Can H₈⁷⁺ as a hexagonal bipyramid hold together at any size?

Nuclei 1–6 (charge 1) are at height z = 0, a from the z axis, at azimuths 0°, 60°, …, 300°; nucleus 7 (charge 1) is at (0,0,0.6a); nucleus 8 (charge 1) is at (0,0,−0.6a). They are held fixed. An electron in ℝ³, at distances r₁, …, r₈ from them, has H = −½Δ − 1/r₁ − … − 1/r₈ in atomic units. Does its ground energy E(a), plus the nuclear repulsion, ever fall below hydrogen's −0.5? If the charges are multiplied by t, below which t* does some size fall under the scaled atom's −0.5t²?

Bounds are rounded outwards (lower ones down, upper ones up), with coefficients of −1/a² rounded up and sizes after "up to" rounded down. The gap comes from the printed bounds.

The point group D₆h makes the sites within {1–6} and {7,8} equivalent. The repulsion is u/a with u = 6/1 + 12/1.17 + 1/1.2 + 6/1.73 + 3/2, which with exact distances is between 22 and 22.1. So H₈⁷⁺ can be bound only where B = a(−0.5 − E) exceeds u.

Large a. For any vector field F, ‖∇ψ + Fψ‖² ≥ 0 shows that E is above the least value of W = potential + ½div F − ½F². Take F radial, of size Z(1 − r²/(0.5a)²), within 0.5a of each nucleus Z, and zero elsewhere. There the other charges Z′, at distances xa, attract by at most Φ/a + Gr/a², with Φ = Σ Z′/x and G = Σ Z′/(x(x − 0.5)). So W ≥ −Z²/2 − Φ/a − Gr/a² + (Z²r²/2 − 2Zr)/(0.5a)². Minimizing over r leaves −Z²/2 − Φ/a − (2 + 0.25G/Z)²/(0.5a²). Outside, W is harmonic, and it jumps up on leaving a sphere, so it is no lower. With exact distances and Φ and G rounded up, E is above the least of these:
site 1: Φ = 2/1 + 2/1.17 + 2/1.73 + 1/2 ≈ 5.37 and G = 2/(1×0.5) + 2/(1.17×0.666) + 2/(1.73×1.23) + 1/(2×1.5) ≈ 7.85, giving −0.5 − 5.37/a − 31.5/a²;
site 7: Φ = 6/1.17 + 1/1.2 ≈ 5.98 and G = 6/(1.17×0.666) + 1/(1.2×0.7) ≈ 8.92, giving −0.5 − 5.98/a − 35.8/a².

Small a. E rises with a (Lieb–Simon) from the united atom's −32, so B ≤ u up to a = 22/31.5 ≥ 0.69. Birman–Schwinger floors carry that on. They keep 2 shells of Sturmians a site, and overstate the attraction by giving all later shells the next one's strength, 1/3:
E(0.69) ≥ −9.33 covers a ≤ 22/8.83, so up to 2.4.
From 2.4 on, the large-a formula gives B ≤ 20.9 ≤ 22. So no size of this H₈⁷⁺ is bound. With 1 shell the steps only get to 2.2. It takes one step with 2 shells (10 ms) and one step with 3 shells (10 ms).

Charges times t, at size a/t, have t² times the energy and t³ times the repulsion, so t* = sup B/u. (Below it the cluster beats one atom and bare nuclei, though it may still break up in other ways.) The floors below use 19 shells, or where starred Neumann bracketing with a sphere around each nucleus. Between rows E rises, and a²E lies above its chord, being a minimum of functions linear in a. That gives a ceiling on B throughout the stretch from the row before. The last column, from Gaussians, is uncertified.
a | E ≥ | B ≤ | B ≤, throughout | B ≈
0.5 | −11.40 | 5.45 | 5.70 | 5.45
1 | −6.869 | 6.37 | 6.37 | 6.37
1.5 | −4.955 | 6.69 | 6.69 | 6.68
2 | −3.891 | 6.79 | 6.79 | 6.78
2.5 | −3.212 | 6.78 | 6.80 | 6.78
3 | −2.742 | 6.73 | 6.78 | 6.72
4 | −2.135 | 6.54 | 6.73 | 6.53
5 | −1.769 | 6.35 | 6.54 | 6.33
6 | −1.534 | 6.21 | 6.35 | 6.16
8 | −1.269 | 6.16 | 6.26 | 6.03
10 | −1.127 | 6.27 | 6.29 | 6.00
12 | −1.041 | 6.50 | 6.50 | 5.99
15 | −0.9670 | 7.01 | 7.01 | 5.98
20 | −0.8871* | 7.75 | 7.75 | 5.98
25 | −0.7954* | 7.39 | 7.76 | 5.98
Beyond 25, the large-a formula gives B ≤ 7.42. At a = 2 a Sturmian trial function has E ≤ −3.888, so B reaches 6.77. The ceiling 7.76 comes from 20 ≤ a ≤ 25, where B is really about 5.98, so most of the slack there is in the floors. So 6.77/22.1 ≤ t* ≤ 7.76/22, or t* is in [0.306, 0.353], a gap of 15% of the lower end.